Exactly solvable pieces for the spin-1 Heisenberg model on a modulated honeycomb lattice, J = (1/3, 1/2, 1)

Spins 1 sit on an infinite honeycomb lattice with a periodic pattern of couplings. Its 2D cell has four sites (A1, A2, B1, B2), and B1(1,0) is B1 shifted by (1,0) cells. Each cell's six bonds form three symmetry classes:
class 1, J₁ = 1/3: A1–A2 (making dimers)
class 2, J₂ = 1/2: A1–B1, A1–B1(1,0), A2–B2, A2–B2(1,0) (making chains)
class 3, J₃ = 1: B1–B2(0,−1) (making dimers)
H = Σ J Sᵢ·Sⱼ counts each bond once, with ħ = 1. Bound the ground-state energy per site, e.

Decimal bounds are rounded outwards (lower ones down, upper ones up). Gaps and percentages come from the printed numbers.

Let cₖ be the mean of ⟨S·S⟩ over class k. The classes have 1/4, 1 and 1/4 bonds per site, so e = (1/12)c₁ + (1/2)c₂ + (1/4)c₃. An operator inequality on a small piece, averaged over its symmetry copies, constrains c₁, c₂ and c₃ in any state. Minimizing e under such constraints gives a lower bound. A piece's sites are numbered as listed, and a sum of spins shares its letter with its quantum number.

Single bonds allow −2 ≤ c₁, c₂, c₃ ≤ 1, so e ≥ −5/3, with the optimum c = (−2, −2, −2).

Stars.
(a) On the two-arm star {B1, A1, B2(0,−1)}, K = S₂+S₃ and T = S₁+K give S₁·K = (1/2)T(T+1) − (1/2)K(K+1) − 1, with minimum −3 at (K, T) = (2, 1) (next −2 at (1, 0), then −1 at (1, 1) and (2, 2)). Its bonds 1–2 (class 2) and 1–3 (class 3) give c₂ + c₃ ≥ −3, which the last optimum's −4 violates.
(b) On the three-arm star {A1, A2, B1, B1(1,0)}, K = S₂+S₃+S₄ and T = S₁+K give S₁·K = (1/2)T(T+1) − (1/2)K(K+1) − 1, with minimum −4 at (K, T) = (3, 2) (next −3 at (2, 1), then −2 at (1, 0)). Its bonds 1–2 (class 1) and 1–3, 1–4 (class 2) give c₁ + 2c₂ ≥ −4, which the last optimum's −6 violates.
(c) The three-arm star {B1, A1, A1(−1,0), B2(0,−1)} has the levels of (b). Its bonds 1–2, 1–3 (class 2) and 1–4 (class 3) give 2c₂ + c₃ ≥ −4, which the last optimum's −6 violates.
By (a), (b) and (c), e = (1/6)(c₂ + c₃) + (1/12)(c₁ + 2c₂) + (1/12)(2c₂ + c₃) ≥ −1/2 − 1/3 − 1/3 = −7/6, now at c = (−2, −1, −2).

Trial states give upper bounds.
Put A2 and B1 down and A1 and B2 up in every cell. Then 1 of 1, 4 of 4 and 1 of 1 bonds are antiparallel, so c = (−1, −1, −1) and e ≤ −5/6 < −0.8333.
On each antiparallel bond, with i up and j down, now apply exp(−2iθ SˣᵢSʸⱼ), and write s = sin θ, u = cos θ. These gates commute, and a partner of spin S shortens a site's mean spin by u^(2S). Summing 2S over a site's partners gives m = 6. With g = uᵐ⁻¹, a gated bond's ⟨S·S⟩ is multiplied by gᵢgⱼ + s(gᵢ + gⱼ):
  c₁ = −u¹⁰ − 2su⁵
  c₂ = −u¹⁰ − 2su⁵
  c₃ = −u¹⁰ − 2su⁵
At s = 0.18, c ≈ (−1.1797, −1.1797, −1.1797) and e ≤ −0.9830.

Each row keeps the pieces above it, except in the last column. Gaps run from the exact fractions above to the −0.9830 of the gated state, relative to its magnitude.
pieces added | inequalities kept for these pieces (the strongest for each left side) | e ≥ | gap | e ≥ from these and single bonds
single bonds | 6 | −1.6667 | 70% | −1.6667
stars | 5 | −1.1667 | 19% | −1.1667
Of the inequalities kept in all rows together, two aren't printed above, as no bound in the table needs them.

So −1.1667 ≤ e ≤ −0.9830. The gated state leaves slack 0.6406 in (a), 0.4609 in (b) and 0.4609 in (c). Multiplied by 1/6, 1/12 and 1/12, that is 58%, 21% and 21% of the gap of 0.1837. With e ≤ −0.9830, the inequalities above force c₁ ≤ 0.204; c₂ ≤ −0.632; c₃ ≤ 0.068.